A spin glass with unequal bonds on the square lattice, repeating every 25 sites

The infinite square lattice consists of the integer points (x, y), with metric R² = x² + y². Spins σ = ±1 have H = −Σ J σσ′, with bonds on the pairs at R² = 1. The couplings have periods (5,0) and (0,5). Counting x from 0 along each row, the rows y = 0 to 4 of a cell are abcde, fghij, klmno, pqrst, uvwxy. Two letters name a bond, which may cross into the next cell. Unless listed, J = 1.

Sample 1: J = −1 on ae, af, cw, de, dx, fg, gl, lq, pt, pu; J = −2 on lm; J = 2 on fj, ot, pq, rw, ty, xy; J = −3 on bc, kl, no, ns, sx, vw; J = 3 on ab, bg, bv, ch, di, hm, ij, st, wx.
Sample 2: J = −1 on af, bv, dx, jo, kl, pt, pu, st, vw; J = −2 on ej, fk, ij; J = 2 on bc, bg, in, kp, ot, qr, sx; J = −3 on ae, di, ns; J = 3 on ch, ey, hm, ko, mn, no, pq, qv, uv, xy.
Sample 3: J = −1 on bg, dx, hm, pt; J = −2 on mn; J = 2 on ab, cd, ej, mr, ns, ot, pu, rs, rw; J = −3 on no; J = 3 on cw, di, fk, lq, qr, vw.
Sample 4: J = −1 on ab, bv, cw, di, fg, jo, ko, kp, lm, lq, mn, ot, qr, uv, uy, wx, xy; J = −2 on ae, fk; J = 2 on de, fj, gh; J = −3 on af, gl, kl; J = 3 on cd, ch, ey, ij, mr, ns, rs.

Bound each sample's ground-state energy per cell, E₀, over all configurations of the infinite lattice.

Per cell, E = −S + 2W, where S is the sum of the strengths |J|, and W is that sum over the broken (positive) terms. A loop with a negative product of J is frustrated: it must break a bond. If such loops are weighted so that those through each term add to at most its strength, their total weight is at most W. Those tried here repeat no letter, and loops must close in the infinite lattice.

Sample 1 has S = 87. Its shortest candidates have 4 terms (aeyu, bchg, bcwv, deji, fglk, ijon, kotp, mnsr, pqvu, qrwv, rsxw, styx), and the best weights give W ≥ 11. Breaking ae, cw, de, fg, gh, in, ko, qv, rs, ty in every cell would pay for these, but gives afjeyu no break. Allowing up to 6 terms (46 candidates) gives 12.
The certificate puts weight 2 on styx; 1 on aeyu, bchg, bcwv, deji, fglk, ijon, kotp, pqvu, rsxw, bcdxwv. So E₀ ≥ −87 + 2·12 = −63.
Setting σ = −1 only on a, b, e, g, l, o, s, t, u, v, y breaks ae, cw, dx, ej, gh, gl, jo, ko, qv, rs, xy, so W = 12 and E₀ = −63. The shortest loops proved 92% of W. A ground state can break terms with spare strength only at zero density, and here these are ab, af, bg, bv, ch, di, fj, hi, hm, ij, kl, lm, lq, mn, mr, no, ns, ot, pq, qr, rw, st, vw, wx.

Sample 2 has S = 86. Its shortest candidates have 4 terms (abgf, abvu, aejf, aeyu, cdih, cdxw, deji, deyx, klqp, kotp, mnsr, pqvu, qrwv, styx), and the best weights give W ≥ 10.
The certificate puts weight 1 on aejf, aeyu, cdih, deji, klqp, kotp, mnsr, pqvu, qrwv, styx. So E₀ ≥ −86 + 2·10 = −66.
Setting σ = +1 only on d, j, k, s, w, x, y, and reversing all spins with each step of (5,0) or (0,5), breaks af, au, cd, de, kp, pu, rs, rw, ty, so W = 10 and E₀ = −66.

Sample 3 has S = 74. Its shortest candidates have 4 terms (abgf, bchg, cdxw, deyx, ghml, ijon, kotp, mnsr, nots, ptyu), and the best weights give W ≥ 7.
The certificate puts weight 1 on abgf, cdxw, ghml, ijon, mnsr, nots, ptyu. So E₀ ≥ −74 + 2·7 = −60.
Setting σ = +1 only on n breaks bg, dx, hm, in, ns, pt, so W = 7 and E₀ = −60.

Sample 4 has S = 75. Its shortest candidates have 4 terms (abgf, abvu, cdih, deji, deyx, fjok, hinm, ijon, klqp, kotp, lmrq, mnsr, nots, pqvu, ptyu, qrwv, rsxw, styx), and the best weights give W ≥ 9.
The certificate puts weight 1 on abvu, deji, deyx, fjok, hinm, lmrq, nots, ptyu, rsxw. So E₀ ≥ −75 + 2·9 = −57.
Setting σ = +1 only on f, l, p, q, v, w, and reversing all spins with each step of (5,0), breaks ab, di, jo, lq, mn, ot, pu, rw, xy, so W = 9 and E₀ = −57. Strength is spare on ae, af, bc, bg, cd, ch, cw, ey, fg, fj, fk, gh, gl, ij, kl, kp, mr, ns, pq, qv, rs, vw.

All this took 0.3 s, with the cell's loops already listed.